Freezing one spin at a time: a lower bound for a 16-site piece of the square lattice in the Hubbard model

The sites, with one orbital each, lie on a square grid:

 1   2       3   4
 5   6   7   8   9  10
    11          12  13
    14  15  16

The 18 nearest-neighbour bonds are 1–2, 3–4, 5–6–7–8–9–10, 12–13, 14–15–16, 1–5, 2–6, 3–8, 4–9, 6–11, 9–12, 10–13 and 11–14. The Hamiltonian is H = −Σ tᵢⱼhᵢⱼ + U Σ nᵢ↑nᵢ↓, where hᵢⱼ = Σσ (c†ᵢσ cⱼσ + h.c.) hops along a bond. The hopping tᵢⱼ is 0.5 on 6–11, and 1 on the other bonds, with U = 6.

We bound E₀, the lowest energy of this finite lattice model with 14 electrons, from below using only 16×16 matrices.

Bounds are rounded outwards (lower ones down, upper ones up), unless marked “about”. Gaps and percentages come from the printed numbers.

The one-electron levels are ±2.539, ±2.186, ±1.611, ±1.507, ±0.875, ±0.623 and 0 (four times), so 14 free electrons leave an open shell, with two in the four orbitals at 0. Minimizing the one-body part and the interaction separately gives about −18.68. From above, the best determinant found, with Sᶻ = 1, gives −7.268 and a matrix-product state of bond dimension 200 gives E₀ ≤ −9.348, a correlation energy of 2.080.

Every multiplet has a state with seven electrons of each spin. Write H = H↑ + H↓, where H↑ has the up spins' one-body terms and half of the interaction. The down electrons don't move in H↑ (a Falicov–Kimball model), so its minimum is found by freezing them on seven sites, raising those by 3, and filling the lowest seven levels. H↓ has the same minimum. There are 11,440 patterns, in 6,226 symmetry classes, and all were bounded in interval arithmetic in 0.4 s. These are the lowest eight and the highest two. A bond is cut if just one of its ends holds a frozen electron.

frozen on | equivalent patterns | bonds cut | moving electrons there | energy ≥
{2, 5, 10, 11, 12, 14, 16} | 1 | 11 | 0.54 | −5.7145
{2, 5, 10, 11, 12, 15, 16} | 1 | 11 | 0.53 | −5.7085
{2, 5, 7, 10, 11, 12, 16} | 1 | 13 | 0.55 | −5.6329
{1, 2, 5, 7, 10, 11, 12} | 1 | 10 | 0.51 | −5.6264
{1, 2, 5, 7, 10, 12, 16} | 1 | 9 | 0.52 | −5.6190
{2, 3, 5, 11, 13, 14, 16} | 1 | 11 | 0.52 | −5.6111
{2, 4, 5, 8, 10, 12, 16} | 1 | 14 | 0.64 | −5.6099
{2, 5, 7, 10, 11, 14, 16} | 2 | 11 | 0.51 | −5.6091
{2, 3, 4, 6, 7, 8, 9} | 2 | 5 | 0.81 | −4.0986
{6, 7, 8, 9, 10, 11, 14} | 2 | 7 | 0.56 | −4.0842

With {2, 5, 10, 11, 12, 14, 16} frozen, the filled levels are −2.291, −1.460, −0.776, −0.585, −0.581, −0.022 and 0, and the next is 0.955. Before rounding, the filled levels add up to the table's first energy, so E₀ ≥ 2×(−5.7145) = −11.4290. That closes 78% of the distance from −18.68 to the upper bound and leaves 100% of the correlation energy.

Nothing yet makes the frozen and the moving electrons share one density, as the two spins do at Sᶻ = 0 in any multiplet. Adding Σ wᵢ(nᵢ↑ − nᵢ↓) to H↑ and subtracting it from H↓ leaves H unchanged, and keeps the halves mirror images. A moving electron now pays wᵢ and a frozen one −wᵢ. The table gives mean densities per spin and site for the pattern above, each rounded on its own, and tuned values of w, with w₁ = 0.

equivalent sites | frozen | moving | trial state | w
1 | 0 | 0.86 | 0.45 | 0
2, 5 | 1 | 0.09 | 0.47 | −0.03
3 | 0 | 0.70 | 0.40 | −0.01
4 | 0 | 0.62 | 0.41 | −0.02
6 | 0 | 0.70 | 0.38 | 0.1
7 | 0 | 0.48 | 0.42 | 0.04
8 | 0 | 0.63 | 0.40 | 0.08
9 | 0 | 0.74 | 0.34 | 0.1
10, 12 | 1 | 0.09 | 0.45 | −0.03
11 | 1 | 0.02 | 0.48 | −0.03
13 | 0 | 0.88 | 0.42 | −0.01
14 | 1 | 0.08 | 0.48 | 0.06
15 | 0 | 0.85 | 0.49 | 0.06
16 | 1 | 0.07 | 0.49 | −0.05

lowest patterns now | bonds cut | filled levels' sum ≥ | Σw over the pattern | energy ≥
{1, 3, 6, 7, 9, 10, 16} | 13 | −5.2204 | 0.15 | −5.3704
{1, 3, 6, 7, 9, 10, 12} | 12 | −5.1987 | 0.17 | −5.3687
{1, 3, 6, 7, 9, 10, 11} | 12 | −5.1980 | 0.17 | −5.3680
{3, 6, 8, 9, 11, 15, 16} | 10 | −5.1164 | 0.25 | −5.3664
{3, 9, 10, 11, 12, 14, 16} | 9 | −5.3558 | 0.01 | −5.3658
{2, 3, 5, 9, 11, 14, 16} | 13 | −5.3558 | 0.01 | −5.3658

So E₀ ≥ 2×(−5.3704) = −10.7408, and the gap shrinks by 33%, to 67% of the correlation energy. For other U and electron numbers N the same steps give:

U | N | a lowest pattern at w = 0 | bonds cut | E₀ ≥ | with tuned w | E₀ ≤ (determinant)
−4 | 14 | {1, 3, 6, 9, 13, 14, 16} | 17 | −38.279 | −38.070 | −35.211
0.5 | 14 | {2, 3, 5, 9, 10, 12, 13} | 8 | −17.702 | −17.461 | −17.249
2 | 14 | {2, 4, 5, 8, 10, 12, 16} | 14 | −15.087 | −14.588 | −13.061
4 | 14 | {2, 4, 5, 8, 10, 12, 16} | 14 | −12.776 | −12.220 | −9.245
8 | 14 | {2, 5, 10, 11, 12, 14, 16} | 11 | −10.529 | −9.841 | −6.268
16 | 14 | {7, 10, 11, 12, 13, 14, 16} | 7 | −9.245 | −8.506 | −5.183
6 | 8 | {11, 14, 15, 16} | 1 | −14.102 | −13.323 | −10.774
6 | 10 | {2, 10, 11, 13, 16} | 7 | −14.356 | −13.720 | −10.222
6 | 12 | {1, 2, 3, 4, 10, 16} | 7 | −13.226 | −12.565 | −8.869
6 | 16 | {2, 3, 5, 7, 9, 11, 13, 15} | 18 | −8.579 | −8.579 | −5.433
6 | 18 | {1, 3, 4, 6, 7, 8, 9, 13, 15} | 11 | 0.571 | 1.259 | 4.640
6 | 20 | {2, 6, 7, 8, 9, 10, 11, 13, 14, 15} | 7 | 10.774 | 11.435 | 15.131